Making a bootstrap see the offset charge of a loop of three Josephson junctions

Superconducting islands 1 and 2 and the ground, 0, are joined by the junctions 1–0, 1–2 (flux phase π) and 2–0. A junction of the default area, 1, has capacitance C and Josephson energy 2, in units of e²/2C. A further capacitance 0.5C joins 1–0. H = 4(n − g)ᵀc⁻¹(n − g) + V, where c is the capacitance matrix in units of C, nⱼ = −i ∂/∂φⱼ counts Cooper pairs, with no cut-off, the offset charges are g = (0.5, 0), and
  V = −2 cos φ₁ − 2 cos φ₂ + 2 cos(φ₁ − φ₂).
Bound the ground energy E₀.

Bounds, including those on the charging energy, ε and the shift, are rounded outwards (lower ones down, upper ones up). Gaps and percentages come from the printed numbers.

Here c = [2.5, −1; −1, 2], so the charging energy at g = 0 is 2n₁² + 2n₁n₂ + 2.5n₂². With the offsets it is 2n₁² + 2n₁n₂ + 2.5n₂² − 2n₁ − n₂ + 0.5. With uⱼ = exp(iφⱼ), n − g has the same commutators as n, so squares alone can't prove more than the ground energy at g = 0. But charges are integers, which makes each of these products P nonnegative:
  n₁(n₁ − 1), n₂(n₂ − 1), (n₁ + n₂)(n₁ + n₂ − 1), (n₁ − n₂)(n₁ − n₂ − 1)

Subtracting
  0.5n₁(n₁ − 1) + 0.5(n₁ + n₂)(n₁ + n₂ − 1)
leaves the charging energy n₁² + n₁n₂ + 2n₂² − n₁ − 0.5n₂ + 0.5, which is at least 0.25 for all real n. Its offset can only raise the energy, so E₀ ≥ 0.25 + min ε, where ε is the local energy of any exp F under n₁² + n₁n₂ + 2n₂² + V. Take
  F = 0.7 cos φ₁ + 0.5 cos φ₂ − 0.5 cos(φ₁ − φ₂)
  ∂₁F = −0.7 sin φ₁ + 0.5 sin(φ₁ − φ₂)
  ∂₂F = −0.5 sin φ₂ − 0.5 sin(φ₁ − φ₂)
  ε = −0.745 − 0.925 cos φ₁ − 0.825 cos φ₂ + 0.245 cos 2φ₁ + 0.175 cos(φ₁ + φ₂) + 0.825 cos(φ₁ − φ₂) + 0.25 cos 2φ₂ − 0.175 cos(2φ₁ − φ₂) − 0.375 cos(φ₁ − 2φ₂) + 0.25 cos(2φ₁ − 2φ₂)
A sum of squares proves ε ≥ −1.69, so E₀ ≥ −1.44. On the charge states (−1, 1), (0, −1), (0, 0), (1, 0), (2, −1),
  H = [4, 0, 1, 0, 0; 0, 4, −1, 0, 0; 1, −1, 0.5, −1, 0; 0, 0, −1, 0.5, 1; 0, 0, 0, 1, 4],
and the vector (−0.21, 0.21, 1, 0.9, −0.19) gives E₀ ≤ −0.81.

Level L imposes ⟨O†O⟩ ≥ 0 on products of up to L of V's exponentials, or up to L − 1 and one charge, and ⟨O†PO⟩ ≥ 0 on products of up to L − 1. The duals are checked exactly. The gap is the distance to the best upper bound, relative to the shift E₀(g) − E₀(0) ≈ 0.206.

L | free moments | lower bound without P | with P | gap | seconds
1 | 20 | −1.58 | −1.52 | 2.5 | 0.03
2 | 98 | −1.2164 | −1.0227 | 0.12 | 0.5
3 | 248 | −1.2052 | −1.0003 | 0.0092 | 10

A trial state with all |nⱼ| ≤ 15 gives E₀ ≤ −0.9984. At g = 0, the last bound without P and a similar trial state put E₀(0) in [−1.2052, −1.2045], so the shift lies in [0.2042, 0.2068]. At level 2 the heaviest term with P is about 0.63 O†PO, with P = n₁(n₁ − 1) and O ≈ 1 − 0.1u₁ + 0.2u₂ + 0.2u₂⁻¹ − 0.1u₁⁻¹ + 0.2u₁u₂⁻¹ + 0.2u₁⁻¹u₂, rounded to tenths and without any smaller terms.

kept at level 2 (selected cases) | lower bound | part of the full gain
no P | −1.2164 | 0%
only ⟨P⟩ ≥ 0 | −1.1848 | 16.3%
only single islands' P | −1.0783 | 71.3%
only P = n₁(n₁ − 1) | −1.0783 | 71.3%
only P = n₂(n₂ − 1) | −1.2164 | 0%
only P = (n₁ + n₂)(n₁ + n₂ − 1) | −1.0783 | 71.3%
everything | −1.0227 | 100%

The last optimum without P has ⟨n⟩ = g, and its least ⟨P⟩ is ⟨(n₁ + n₂)(n₁ + n₂ − 1)⟩ = −0.082, which no integer charge allows.

As the first offset varies:

g₁ | E₀, from level 2 and a trial state
0 | [−1.217, −1.204]
0.1 | [−1.209, −1.191]
0.2 | [−1.175, −1.151]
0.3 | [−1.118, −1.092]
0.4 | [−1.054, −1.029]